Charge transfer with three strictly correlated electrons on 6 sites of a triangular lattice

A finite lattice model has three electrons, at most one per site. Along two unit vectors at 60°, the sites are A (1,0), B (2,0), C (0,1), D (1,1), E (2,1), F (1,2):

   A B
  C D E
     F

The softened Coulomb pair energy 120/(r + 2) is rounded to w = 40, 32, 30 at squared distances r² = 1, 3, 4. For 0 ≤ x ≤ 0.95 the mean occupations are ρ = A 0.3, B 0.45, C 0.05 + x, D 0.45, E 0.75, F 1 − x. A plan is a mixture of configurations (lists of occupied sites) with these means, and V(x) is the least mean repulsion of any plan.

The pair energies are
   B  C  D  E  F
A 40 40 40 32 30
B    32 40 40 32
C       40 30 32
D          40 40
E             40

Lower bounds. For a potential u on the sites, let c be the least of repulsion minus summed u over the 20 configurations. Averaging over a plan gives V(x) ≥ c + Σ u_i ρ_i(x), a line of slope u_C − u_F. Each u below is optimal at the stated x, and a configuration that attains c is in brackets.
1. At x = 0, u = (0, 10, 0, 18, 18, 10) has c = 102 − 28 = 74 (AEF) and Σuρ = 36.1 − 10x, so V ≥ 110.1 − 10x.
2. At x = 0.95, u = (8, 8, 6, 16, 6, 0) has c = 102 − 20 = 82 (ACE) and Σuρ = 18 + 6x, so V ≥ 100 + 6x.
3. Lines 1 and 2 cross at x ≈ 0.63, where u = (2, 8, 0, 16, 12, 6) has c = 112 − 30 = 82 (ADE) and Σuρ = 26.4 − 6x, so V ≥ 108.4 − 6x.
4. Lines 1 and 3 cross at x ≈ 0.43, where u = (0, 8, 0, 16, 14, 8) has c = 102 − 22 = 80 (AEF) and Σuρ = 29.3 − 8x, so V ≥ 109.3 − 8x.
5. Lines 2 and 3 cross at x = 0.7, where u = (2, 2, 0, 10, 6, 0) has c = 102 − 8 = 94 (ACE) and Σuρ = 10.5, so V ≥ 104.5.

Upper bounds. At both ends, and wherever the highest line changes, a plan attains it:
x = 0: 0.3 AEF + 0.25 BDF + 0.2 BEF + 0.2 DEF + 0.05 CEF costs 0.3·102 + 0.25·112 + 0.2·112 + 0.2·120 + 0.05·102 = 110.1.
Lines 1 and 4, x = 0.8/2 = 0.4: 0.3 AEF + 0.25 BDF + 0.2 BCE + 0.2 CDE + 0.05 CEF costs 0.3·102 + 0.25·112 + 0.2·102 + 0.2·110 + 0.05·102 = 106.1.
Lines 4 and 3, x = 0.9/2 = 0.45: 0.3 AEF + 0.25 CDE + 0.2 BCE + 0.2 BDF + 0.05 BCF costs 0.3·102 + 0.25·110 + 0.2·102 + 0.2·112 + 0.05·96 = 105.7.
Lines 3 and 5, x = 3.9/6 = 0.65: 0.25 BCF + 0.25 CDE + 0.2 ADE + 0.2 BCE + 0.1 AEF costs 0.25·96 + 0.25·110 + 0.2·112 + 0.2·102 + 0.1·102 = 104.5.
Lines 5 and 2, x = 4.5/6 = 0.75: 0.25 BCF + 0.25 CDE + 0.2 ADE + 0.2 BCE + 0.1 ACE costs 0.25·96 + 0.25·110 + 0.2·112 + 0.2·102 + 0.1·102 = 104.5.
x = 0.95: 0.3 ACE + 0.25 CDE + 0.2 BCD + 0.2 BCE + 0.05 BCF costs 0.3·102 + 0.25·110 + 0.2·112 + 0.2·102 + 0.05·96 = 105.7.
Mixing neighbouring plans attains it in between, so V is exact throughout. Its greatest sag below its end-to-end chord is 2.59, and relative to that the largest gap was 32% with 2 lines and 12% with 3 or 4.

At a kink two potentials are optimal, so their difference stops a combination of counts n from fluctuating:
x | slope | in every optimal plan
0.4 | −10 → −8 | n(AC) − n(E) = 0
0.45 | −8 → −6 | n(A) − n(EF) = −1
0.65 | −6 → 0 | n(AC) = 1
0.75 | 0 → 6 | n(EF) = 1
For any bias b between −6 and 0, V(x) − bx is least at x = 0.65.